Ising model on the Lieb lattice, with J₁, J₂, J₃ and Y

The infinite Lieb lattice consists of the integer points (x, y) with no odd coordinate (type A) or one (type B), with metric R² = x² + y². Each site has a spin σ = ±1, and H = Σ J σᵢσⱼ + Σ Y σᵢσⱼσₖσₗ, counting each pair once, with couplings labelled by symmetry class. Y acts on every image of the 4-site cluster (−1,0), (0,0), (1,0), (0,1) (4/3 per site).

class | R² | example | pairs per site
1 | 1 | (0,0) to (1,0), A–B | 4/3
2 | 2 | (1,0) to (0,1), B–B | 4/3
3 | 4 | (0,0) to (2,0), A–A | 2/3

Bound the ground-state energy per site, E₀, for (J₁, J₂, J₃, Y) = (−4, 1, 1, 1), (4, 1, 2, −1), (6, 5, −2, −2) and (20, −14, 21, −3).

With spatial averages C = ⟨σᵢσⱼ⟩ and U = ⟨σᵢσⱼσₖσₗ⟩, the energy per site is E = (4/3)J₁C₁ + (4/3)J₂C₂ + (2/3)J₃C₃ + (4/3)YU. An inequality that holds in every state of a small cluster can be averaged over all the cluster's symmetry images. That makes it a linear constraint on these moments in any configuration, periodic or not. Below, a, b, c, … are the values on a cluster's sites, in order, and brackets give the classes of their pairs. Each step adds a constraint that the last optimum violates, and minimizes E again. The steps were picked from a wider search, with the final certificate known.

For (−4, 1, 1, 1), E = −(16/3)C₁ + (4/3)C₂ + (2/3)C₃ + (4/3)U. Term by term, E ≥ −26/3 at the moments (C₁, C₂, C₃, U) = (1, −1, −1, −1).
On the right triangle a (0,0), b (1,0), c (0,1) [ab, ac in class 1; bc in 2], ⟨(b+c−a)²⟩ = 3 − 4C₁ + 2C₂ ≥ 1, as the sum is odd, so L₁ = 1 − 2C₁ + C₂ ≥ 0. It was −2 at the last optimum; now linear programming gives E ≥ −6 at (1, 1, −1, −1).
On the straight row a (0,0), b (1,0), c (2,0) [ab, bc in 1; ac in 3], (a−b+c)² ≥ 1 gives L₂ = 1 − 2C₁ + C₃ ≥ 0. It was −2; now E ≥ −14/3 at (1, 1, 1, −1).
On a (−1,0), b (0,0), c (1,0), d (0,1), add these lines, whose means follow the arrows:
  −(ab + bc) → −2C₁
  −(ad + cd) → −2C₂
  2abcd → 2U
Over 2⁴ states the least sum is −2, so L₃ = 1 − C₁ − C₂ + U ≥ 0. It was −2; now E ≥ −34/9 at (1/3, −1/3, −1/3, −1).
On the centred square a (0,−1), b (−1,0), c (0,0), d (1,0), e (0,1), add:
  ab + ad + be + de → 4C₂
  2(abcd + abce + acde + bcde) → 8U
Over 2⁵ states the least sum is −4, so L₄ = 1 + C₂ + 2U ≥ 0. It was −4/3; now E ≥ −10/3 at (1/2, 0, 0, −1/2).
The certificate is E + 10/3 = (5/3)L₁ + (2/3)L₂ + (2/3)L₃ + (1/3)L₄, in which no term is negative. From above, a search of periodic cells suggests σ = −1 only where y ≡ 0, 3 mod 4 (6-site cell). Per cell 2 of 8, 4 of 8 and 2 of 4 pairs are antiparallel, which matches the optimum, so E₀ = −10/3.
Relative to the ordering energy (a uniformly random configuration’s energy minus this one’s), 10/3, the gap went 160%, 80%, 40%, 13%, 0, and dropping one constraint reopens it to 80% (L₁), 20% (L₂), 40% (L₃) or 13% (L₄). For general couplings the multipliers are (2J₂ − 3J₁ − 3J₃ − Y)/6 on L₁, 2J₃/3 on L₂, (Y − J₁ − 2J₂ − J₃)/3 on L₃ and (J₁ + 2J₂ + J₃ + 3Y)/6 on L₄. Varying J₂ alone, the proof holds for 0 ≤ J₂ ≤ 2. Below 0 the structure is beaten by σ = +1 everywhere, with moments (1, 1, 1, 1). Above 2 it is beaten by σ = −1 only at (0,0), (0,1), (0,3), with periods (2,2), (2,−2) (6-site √2×√2 cell), with moments (0, −1, −1, 0).

For (4, 1, 2, −1), E = (16/3)C₁ + (4/3)C₂ + (4/3)C₃ − (4/3)U. With L₁ to L₄, E ≥ −28/3 at (−1, −1, −1, 1).
On the sites of L₂, (a+b+c)² ≥ 1 gives L₅ = 1 + 2C₁ + C₃ ≥ 0. It was −2; now E ≥ −20/3 at (−1, −1, 1, 1).
On the sites of L₁, (a+b+c)² ≥ 1 gives L₆ = 1 + 2C₁ + C₂ ≥ 0. It was −2; now E ≥ −4 at (−1, 1, 1, 1).
On the sites of L₃, add:
  ab + bc → 2C₁
  −(ad + cd) → −2C₂
  −2abcd → −2U
Over 2⁴ states the least sum is −2, so L₇ = 1 + C₁ − C₂ − U ≥ 0. It was −2, but (−1/3, −1/3, −1/3, 1) still reaches −4.
On the sites of L₄, add:
  ab + ad + be + de → 4C₂
  −2(abcd + abce + acde + bcde) → −8U
Over 2⁵ states the least sum is −4, so L₈ = 1 + C₂ − 2U ≥ 0. It was −4/3; now E ≥ −10/3 at (−1/2, 0, 0, 1/2).
The certificate is E + 10/3 = (4/3)L₅ + (7/6)L₆ + (1/3)L₇ + (1/2)L₈. Take σ = −1 only where 2x + y ≡ 0, 1 mod 4 (6-site cell). Per cell 6 of 8, 4 of 8 and 2 of 4 pairs are antiparallel, which matches the optimum, so E₀ = −10/3.
Relative to the ordering energy, 10/3, the gap went 180%, 100%, 20%, 20%, 0, and dropping one constraint reopens it to 40% (L₅), 60% (L₆), 20% (L₇) or 20% (L₈). The simpler choice of σ = +1 on type A and σ = −1 on type B has moments (−1, 1, 1, −1), so the certificate's nonzero term is L₈ = 4, and it lies (1/2)·4 = 2 above the lower bound.

For (6, 5, −2, −2), E = 8C₁ + (20/3)C₂ − (4/3)C₃ − (8/3)U. With L₁ to L₈, E ≥ −8 at (0, −1, 1, 0).
The certificate is E + 8 = 4L₆ + (4/3)L₈ + (4/3)(1 + C₂) + (4/3)(1 − C₃). Take σ = +1 only where x ≡ 1 mod 2 (3-site cell). Per cell 2 of 4, 4 of 4 and 0 of 2 pairs are antiparallel, which matches the optimum, so E₀ = −8.
Relative to the ordering energy, 8, dropping one constraint reopens the gap to 100% (L₆) or 33% (L₈). As U = −(1/2)L₈ + (1/2)(1 + C₂), any configuration within ε of E₀ has −(3/8)ε ≤ U ≤ (3/8)ε.

For (20, −14, 21, −3), E = (80/3)C₁ − (56/3)C₂ + 14C₃ − 4U. With L₁ to L₈, E ≥ −98/3 at (0, 1, −1, 0).
The certificate is E + 98/3 = (34/3)L₅ + 4L₇ + (44/3)(1 − C₂) + (8/3)(1 + C₃). Take σ = +1 only where x + y ≡ 0 mod 4 (6-site √2×√2 cell). Per cell 4 of 8, 0 of 8 and 4 of 4 pairs are antiparallel, which matches the optimum, so E₀ = −98/3.
Relative to the ordering energy, 98/3, dropping one constraint reopens the gap to 69% (L₅) or 12% (L₇). For general couplings the multipliers are (2J₁ + 2Y)/3 on L₅, −4Y/3 on L₇, (4Y − 4J₂)/3 on (1 − C₂) and (2J₃ − 2J₁ − 2Y)/3 on (1 + C₃). Varying J₃ alone, the proof holds for J₃ ≥ 17. Below 17 the structure is beaten by σ = +1 on type A and σ = −1 on type B, with moments (−1, 1, 1, −1).

The searches whose results were kept took 0.6 s.